Ising triangular-lattice fragment of six spins with a mode that reaches one spin

With Pauli matrices X, Y, Z, and no cut-off on the quanta, whose energy is the unit,
H = h + a†a + gV(a + a†), g = 0.8,
h = 0.25(X₁ + X₂ + X₃ + X₄ + X₅ + X₆) + Z₁Z₂ + Z₂Z₃ + Z₃Z₄ + Z₃Z₆ + Z₄Z₅ + Z₄Z₆ + Z₅Z₆,
V = Z₅.
Enclose the lowest energy E.

Bounds are rounded outwards (lower ones down, upper ones up). Gaps come from the printed numbers.

h has the lowest level −5.1362. With |A|² = A†A, dropping |a + gV|² leaves h − 0.64V² ≥ −5.7763, where
V² = 1.
The bound ignores the commutators
C = [h, V] = −0.5iY₅,
D = [V, C] = −X₅,
C†C = 0.25.

Eigenstates have ⟨[H, Va]⟩ = ⟨(C − V)a − gV²⟩ = 0. Adding cg times this and its adjoint turns the square into |a + g(1 − c)V − gcC|², and leaves h − g²[(1 + c²)V² − c(1 − c)D + c²C†C]. Its lowest level, a lower bound on E for any c, is at least −5.7749 at c = 0.02, −5.7746 at 0.03, −5.7744 at 0.05, −5.7773 at 0.1 and −5.7850 at 0.15 (near the best of eleven values tried, 20 ms in all). For c = 0.05 the operator is
h − 0.6416V² + 0.0304D − 0.0016C†C = −0.642 + 0.25(X₁ + X₂ + X₃ + X₄ + X₆) + 0.2196X₅ + Z₁Z₂ + Z₂Z₃ + Z₃Z₄ + Z₃Z₆ + Z₄Z₅ + Z₄Z₆ + Z₅Z₆.

The adiabatic bound works with the coordinate q = (a + a†)/2 instead. The zero-point energy of an oscillator of frequency κ gives a†a ≥ (1 − κ²)q² − (1 − κ)/2, and what is left can be minimized at each q. The lowest level of h + 1.6qV is concave in q, so it lies above its chords, and its slope is at most 1.6 in size. At q = 0, ±0.2, …, ±1 it is at least −5.137, −5.454, −5.772, −6.09, −6.409, −6.728. With κ = 0.3 the worst piece is −5.133 − 1.595q + 0.91q² − 0.35, at q ≈ 0.876, so E ≥ −6.182. A finer and wider grid gives −6.1818 at κ = 0.3, and a coherent state at q = 0.8 gives E ≤ −5.768.

Ritz gives −5.575 with 1 quantum, −5.716 with 2, −5.7676 with 4 and −5.7696214 with 8. From below, E ≥ x if every 64×64 pivot Fₙ = h + n − x − (n + 1)g²VFₙ₊₁⁻¹V is positive, where a completed square shows Fₙ ≥ n/2 for large n. With that and Ritz at 16 quanta, E is in [−5.7696217, −5.7696216] (0.1 s). Relative to the shift from h's level (≈ 0.633) the gaps are 1.1% (square), 0.75% (commutator) and 65% (adiabatic).

uncertified means | h | D
lowest level at c = 0 | −5.14 | 0.14
at c = 0.05 | −5.14 | 0.12
Ritz state, with ⟨a†a⟩ ≈ 0.63 | −5.13 | 0.08

As g varies, with the lower bounds on the left:
g | square | commutator (c) | adiabatic (κ) | E | coherent state
0.2 | −5.177 | −5.177 (0.05) | −5.346 (0.8) | [−5.176, −5.175] | −5.175
0.4 | −5.297 | −5.296 (0.05) | −5.583 (0.6) | [−5.295, −5.294] | −5.293
0.6 | −5.497 | −5.496 (0.05) | −5.857 (0.45) | [−5.492, −5.491] | −5.491
0.8 | −5.777 | −5.775 (0.05) | −6.182 (0.3) | [−5.770, −5.769] | −5.768
1.2 | −6.577 | −6.573 (0.03) | −7.024 (0.15) | [−6.566, −6.565] | −6.565
1.6 | −7.697 | −7.691 (0.03) | −8.160 (0.1) | [−7.684, −7.683] | −7.682